Jaynes–Cummings–Hubbard model on the pyrochlore lattice at filling 1/2

Each site of the infinite pyrochlore lattice (corner-sharing tetrahedra) holds any number of photons a, and one two-level atom with lowering operator σ, so that n = a†a + σ†σ counts excitations. A site has 6 neighbours.
H = −Σ_⟨ij⟩ K_ij + Σ u_i, with K_ij = a_i†a_j + h.c. and u = 8σ†σ − 16(a†σ + σ†a).
Bound e, the lowest energy per site at mean density ⟨n⟩ = 1/2.

Bounds and percentage ranges are rounded outwards (lower ends down, upper ends up), and the tail's coefficients down. Gaps and other percentages come from the printed numbers.

Anderson's bound writes H as a sum of overlapping cluster Hamiltonians h, each at least its lowest level. A chemical potential handles the density: replacing u by v = u + 15n shifts e by 7.5. Each h conserves N = Σ n, so small N can be diagonalized (levels at or near the minimum are rounded down, to certified floors). For the tail of large N, h is bounded by a sum of one-site floors, since ±K_ij ≤ n_i + n_j, and a tangent to the lower polariton, 4 − √(16 + 256n), gives u ≥ −841/148 − (256/37)n.
A bond has h = −K₁₂ + (1/6)(v₁ + v₂). On |σ, σ⟩, |a, σ⟩, |a, a⟩, |aσ, 0⟩, |a², 0⟩ (symmetrized) it is [23/3, −(8/3)√2, 0, 0, 0; −(8/3)√2, 19/3, −(8/3)√2, −1, 0; 0, −(8/3)√2, 5, 0, −2; 0, −1, 0, 19/3, −(8/3)√2; 0, 0, −2, −(8/3)√2, 5]. For N = 0…5 the lowest levels are 0, −0.2441, −0.196, 0.148, 0.662, 1.287. For whole n the floor is (77/222)n − 841/888 ≥ 0.3n − 841/888 on each end, so h ≥ 0.3N − 841/444, which is at least −0.0942 from N = 6 on. So e ≥ −7.5 + 3 × (−0.2441) ≥ −8.233.

For the star of bonds around a site, let h be 0.49u + 7.47n at the centre, plus the mean of 0.51u + 7.73n − 3K over its 6 neighbours. For N = 0…6 the lowest levels are 0, −0.199, −0.316, −0.3707, −0.369, −0.313, −0.203, and none is below −0.041 from there to N = 26. For whole n the floor is (799/740)n − 2.7844 ≥ 0.2n − 2.7844 on the centre and 0.20022n − 0.48301 ≥ 0.2n − 0.48301 on each of 6 tips, so h ≥ 0.2N − 5.68246, which is at least −0.2825 from N = 27 on. The stars add up to H with u replaced by u + 15.2n, so e ≥ −7.6 − 0.3707 ≥ −7.971.

Trial states bound e from above. The best Gutzwiller product of one-site states that was found has probabilities P(0), P(1), … ≈ 0.559, 0.385, 0.052, 0.004, <0.001, … with |⟨a⟩| = 0.59 and |⟨σ⟩| = 0.33. From its unrounded amplitudes, on-site energy −5.802 and hopping −2.088 give e ≤ −7.890. Products of clusters of 2 sites, holding 1/6 of the bonds, give −7.891. Those of 3 sites, holding 1/3 of the bonds, give −7.894.

In the table, a cluster's bonds first have equal weights within a class, each with its share of its ends. Then each u, n and bond gets its own weight. The chemical potential is optimized for every entry. Sectors up to the listed N are certified one by one, on symmetric states, which hold the lowest level by Perron–Frobenius. A 4-clique is four mutually bonded sites. An asterisk means that the tail's floor is reached, so a higher N could do better. Gaps from the reweighted bounds to −7.894 are relative to T = 2.08, the size of the hopping energy in the cluster product.
clusters | sites | N ≤ | states in the largest sector | e ≥ (equal) | e ≥ (reweighted) | gap | seconds
bonds | 2 | 18 | 37 | −8.233 | −8.233 | 16% | 0.1
pairs of adjacent bonds | 3 | 10 | 211 | −8.062 | −8.062 | 8.1% | 0.5
triangles | 3 | 10 | 77 | −8.057 | −8.057 | 7.8% | 0.1
4-cliques | 4 | 12 | 276 | −8.045 | −8.045 | 7.3% | 0.3
stars | 7 | 26 | 170005 | −7.977* | −7.970* | 3.7% | 75

For the stars, leaving the weights of n or of u unoptimized gives −7.974 or −7.972. With all weights free, also making equivalent sites agree on every P(n) up to n = 4 gives −7.969. Thus −7.969 ≤ e ≤ −7.894, and the Gutzwiller bound is too high by 0.19% to 3.8% of T.

With the hopping scaled by s, using reweighted 4-cliques:
s | e ≥ | Gutzwiller e ≤
1/4 | −6.611 | −6.531
1/2 | −7.051 | −6.921
3/4 | −7.533 | −7.384
5/4 | −8.578 | −8.424
3/2 | −9.128 | −8.979
2 | −10.270 (limited by the tail) | −10.135
As e is concave in s, the true hopping energy at s = 1 is at least (−10.27 + 7.894)/1 = −2.376 and at most (−7.894 + 6.611)/0.75 < −1.710.